Completing the square for HeH₄⁵⁺ as a square pyramid

Nuclei 1–4 (charge 1) are at height z = 0, 1.4 from the z axis, at azimuths 0°, 90°, 180° and 270°; nucleus 5 (charge 2) is at (0,0,2). They are held fixed. An electron in ℝ³, at distances r₁, …, r₅ from them, has H = −½Δ − 1/r₁ − 1/r₂ − 1/r₃ − 1/r₄ − 2/r₅ in atomic units. We bound its ground energy E from below by an inequality that holds point by point.

Bounds are rounded outwards (lower ones down, upper ones up), and the proved floor on W also leaves a small margin. Gaps, and the percentages of them closed, come from the printed numbers.

For any real vector field F, ‖∇ψ + Fψ‖² ≥ 0 shows that E is at least the infimum of W = V + ½div F − ½|F|², V being H's potential. With unit vectors uᵢ pointing away from the nuclei, div uᵢ = 2/rᵢ. So F = u₁ + u₂ + u₃ + u₄ + 2u₅ cancels V exactly, but reaches |F| = 6 far away and proves only E ≥ −18.

The point group C₄v makes the sites within {1–4} equivalent. The distances are
site | to 1 | to 2 | to 3 | to 4 | to 5
1 | 0 | 1.98 | 2.8 | 1.98 | 2.44
5 | 2.44 | 2.44 | 2.44 | 2.44 | 0

Keep those cusps but let F = Σ fᵢuᵢ weaken with tᵢ = rᵢ/(rᵢ + 2). Then V + ½div F = Σ [(fᵢ − Zᵢ)/rᵢ + ½uᵢ·∇fᵢ], Zᵢ being the charges. Tuning the coefficients, and then searching among round ones nearby, gives
f₁ = 1 − 2.3t₁ − 3.1t₁² + 2.7t₁(t₂+t₄) − 1.4t₁t₃ + 0.8t₁t₅,
f₅ = 2 − 2t₅ − 4.3t₅² + 1.3t₅(t₁+t₂+t₃+t₄),
and the others by symmetry. Far away every t is 1, so Σ fᵢ = 4×0.4 + 0.9 = 2.5 and W = −3.125. At some nearer points, in floating point, with W from the two rounded columns before it:
point | all tᵢ | all fᵢ | V + ½div F | ½F² | W
centroid | 0.42 0.42 0.42 0.42 0.44 | 0.34 0.34 0.34 0.34 1.24 | −3.388 | 0.371 | −3.759
midway 1–2 | 0.33 0.33 0.53 0.53 0.53 | 0.56 0.56 0.13 0.13 0.92 | −3.066 | 0.548 | −3.614
midway 1–5 | 0.38 0.48 0.54 0.48 0.38 | 0.50 0.19 0.14 0.19 1.55 | −2.927 | 0.561 | −3.488
midway 1–3 | 0.41 0.41 0.41 0.41 0.50 | 0.37 0.37 0.37 0.37 1.00 | −3.333 | 0.496 | −3.829
2 beyond 1, seen from the centroid | 0.50 0.65 0.70 0.65 0.68 | 0.60 0.09 0.19 0.09 0.87 | −1.197 | 1.573 | −2.770
At a nucleus W stays finite, but can depend on the direction of approach: −3.35 ± 0.46 at 1 and −3.34 ± 0.31 at 5. The lowest value that a search finds is −3.889, at the distances 2.4, 2.4, 2.8, 2.8, 0.64 from the nuclei. Points prove nothing between them, so interval arithmetic covers space, up to symmetry, with about 20000 boxes, and proves W ≥ −3.9 in all of them and beyond. Hence E ≥ −3.9.

W is concave in the coefficients, so tuning them is a convex problem. The proved floors below come from unrounded coefficients, tuned with a penalty on their size and a margin far away to spare boxes; the last column is the optimum without those, on sample points and uncertified. If ten million boxes give no proof, the penalty is raised, and the table counts only the last try. Gaps are measured from the top of −3.707 ≤ E ≤ −3.690, which 18 Sturmian shells give in 2.9 s.
terms in fᵢ | coefficients | E ≥ | gap/(−E) | boxes | time | optimum
tᵢ | 2 | −5.51 | 49% | 2000 | 0.3 s | −5.46
up to tᵢ² | 4 | −5.23 | 42% | 2000 | 0.3 s | −5.17
up to tᵢ⁴ | 8 | −4.01 | 8.7% | 20000 | 0.4 s | −4.00
up to tᵢ², tᵢtⱼ | 8 | −3.86 | 4.6% | 50000 | 0.5 s | −3.85
up to tᵢ³, tᵢtⱼ | 10 | −3.793 | 2.8% | 70000 | 0.9 s | −3.788
up to tᵢ⁴, tᵢtⱼ, tᵢ²tⱼ, tᵢtⱼ² | 20 | −3.715 | 0.68% | 1000000 | 3.8 s | −3.713

From the optimum −5.17, two more powers of tᵢ close 79% of the gap, and the products tᵢtⱼ instead close 89%. Leaving out one product and its symmetric partners lowers the optimum −3.85 to −4.10 for t₁t₅ (2.44 apart), but widens the fourth row's optimal gap by under a fifth for t₁t₂ (1.98 apart) or t₁t₃ (2.8 apart).